A particle in a wavy disc with the harmonics 2, 4 and 6

A hard wall follows (1.25ρ cos t, ρ sin t), with ρ = 1 − 0.2 cos 2t + 0.05 cos 4t + 0.02 cos 6t. Bound the lowest eigenvalue λ of the continuum −∇² inside.

Bounds, including those on the sums u and v, are rounded outwards (lower ones down, upper ones up). Percentages come from the printed bounds.

The area is 1.2768125π, so Faber–Krahn gives λ ≥ 4.529. In polar coordinates, these two sums solve −∇²ψ = k²ψ exactly, for k = 2.13 and 2.17:

u = J₀(2.13r) − 0.27 J₂(2.13r) cos 2θ + 0.41 J₄(2.13r) cos 4θ + 14 J₆(2.13r) cos 6θ + 290 J₈(2.13r) cos 8θ + 5100 J₁₀(2.13r) cos 10θ
v = J₀(2.17r) − 0.27 J₂(2.17r) cos 2θ + 0.38 J₄(2.17r) cos 4θ + 13 J₆(2.17r) cos 6θ + 250 J₈(2.17r) cos 8θ + 4200 J₁₀(2.17r) cos 10θ

Along the part of the wall that symmetry doesn't repeat, with each term rounded to three decimals and left out if that gives zero:

t | r, θ | u on the wall | v on the wall
0° | 1.088, 0.0° | 0.047 − 0.113 + 0.023 + 0.039 + 0.020 + 0.005 = 0.021 | 0.024 − 0.115 + 0.023 + 0.040 + 0.020 + 0.005 = −0.003
7.5° | 1.077, 6.0° | 0.059 − 0.109 + 0.021 + 0.030 + 0.012 + 0.002 = 0.015 | 0.036 − 0.111 + 0.020 + 0.030 + 0.012 + 0.002 = −0.011
15° | 1.052, 12.1° | 0.088 − 0.099 + 0.014 + 0.010 − 0.002 − 0.002 = 0.009 | 0.065 − 0.101 + 0.014 + 0.010 − 0.002 − 0.002 = −0.016
22.5° | 1.027, 18.3° | 0.117 − 0.085 + 0.005 − 0.010 − 0.011 − 0.003 = 0.013 | 0.094 − 0.087 + 0.005 − 0.010 − 0.011 − 0.003 = −0.012
30° | 1.020, 24.8° | 0.126 − 0.068 − 0.003 − 0.023 − 0.012 − 0.001 = 0.019 | 0.103 − 0.070 − 0.003 − 0.024 − 0.012 − 0.001 = −0.007
37.5° | 1.037, 31.5° | 0.106 − 0.048 − 0.012 − 0.029 − 0.004 + 0.002 = 0.015 | 0.083 − 0.049 − 0.012 − 0.030 − 0.004 + 0.002 = −0.010
45° | 1.075, 38.7° | 0.061 − 0.024 − 0.020 − 0.022 + 0.012 + 0.004 = 0.011 | 0.038 − 0.025 − 0.020 − 0.023 + 0.012 + 0.004 = −0.014
52.5° | 1.124, 46.2° | 0.005 + 0.005 − 0.026 + 0.006 + 0.025 − 0.002 = 0.013 | −0.018 + 0.005 − 0.026 + 0.006 + 0.025 − 0.002 = −0.010
60° | 1.169, 54.2° | −0.044 + 0.038 − 0.024 + 0.048 + 0.010 − 0.011 = 0.017 | −0.067 + 0.038 − 0.024 + 0.049 + 0.010 − 0.011 = −0.005
67.5° | 1.202, 62.6° | −0.078 + 0.071 − 0.011 + 0.065 − 0.034 − 0.001 = 0.012 | −0.101 + 0.072 − 0.011 + 0.067 − 0.033 − 0.001 = −0.007
75° | 1.221, 71.5° | −0.097 + 0.099 + 0.009 + 0.026 − 0.041 + 0.017 = 0.013 | −0.119 + 0.100 + 0.009 + 0.027 − 0.041 + 0.016 = −0.008
82.5° | 1.228, 80.7° | −0.104 + 0.118 + 0.028 − 0.042 + 0.013 + 0.001 = 0.014 | −0.127 + 0.119 + 0.028 − 0.044 + 0.013 + 0.001 = −0.010
90° | 1.230, 90.0° | −0.106 + 0.125 + 0.035 − 0.077 + 0.051 − 0.018 = 0.010 | −0.129 + 0.126 + 0.035 − 0.079 + 0.051 − 0.018 = −0.014

A fine grid with a bound on the second derivative proves u ≥ 0.0083 and v ≤ −0.0027 on the whole wall. As v(0) = 1, a nodal domain of v lies inside, so λ ≤ 2.17² = 4.7089. If u were negative somewhere inside, that nodal domain would have the level 2.13², and so by Faber–Krahn an area of at least 1.274π. For r ≤ 0.1, |Jₘ(x)| ≤ (x/2)ᵐ/m! gives u ≥ J₀(0.213) − 0.002 > 0. The remaining area 1.2668125π is too small. So u is positive, and by Barta λ ≥ 2.13² = 4.5369. Linear programs for the coefficients, which must leave a margin for the gaps in the grid, give:

highest order | lower | upper | gap/upper | time
0 | 3.82 | 5.57 | 31% | 0.2 s
2 | 4.32 | 4.90 | 12% | 0.2 s
4 | 4.32 | 4.89 | 12% | 0.2 s
8 | 4.57 | 4.71 | 3.0% | 0.3 s
14 | 4.616 | 4.662 | 0.99% | 0.4 s
22 | 4.6338 | 4.6438 | 0.22% | 0.6 s
34 | 4.6370 | 4.6406 | 0.078% | 1.4 s

The best lower bound, 4.6370, beats Faber–Krahn by 2.4%.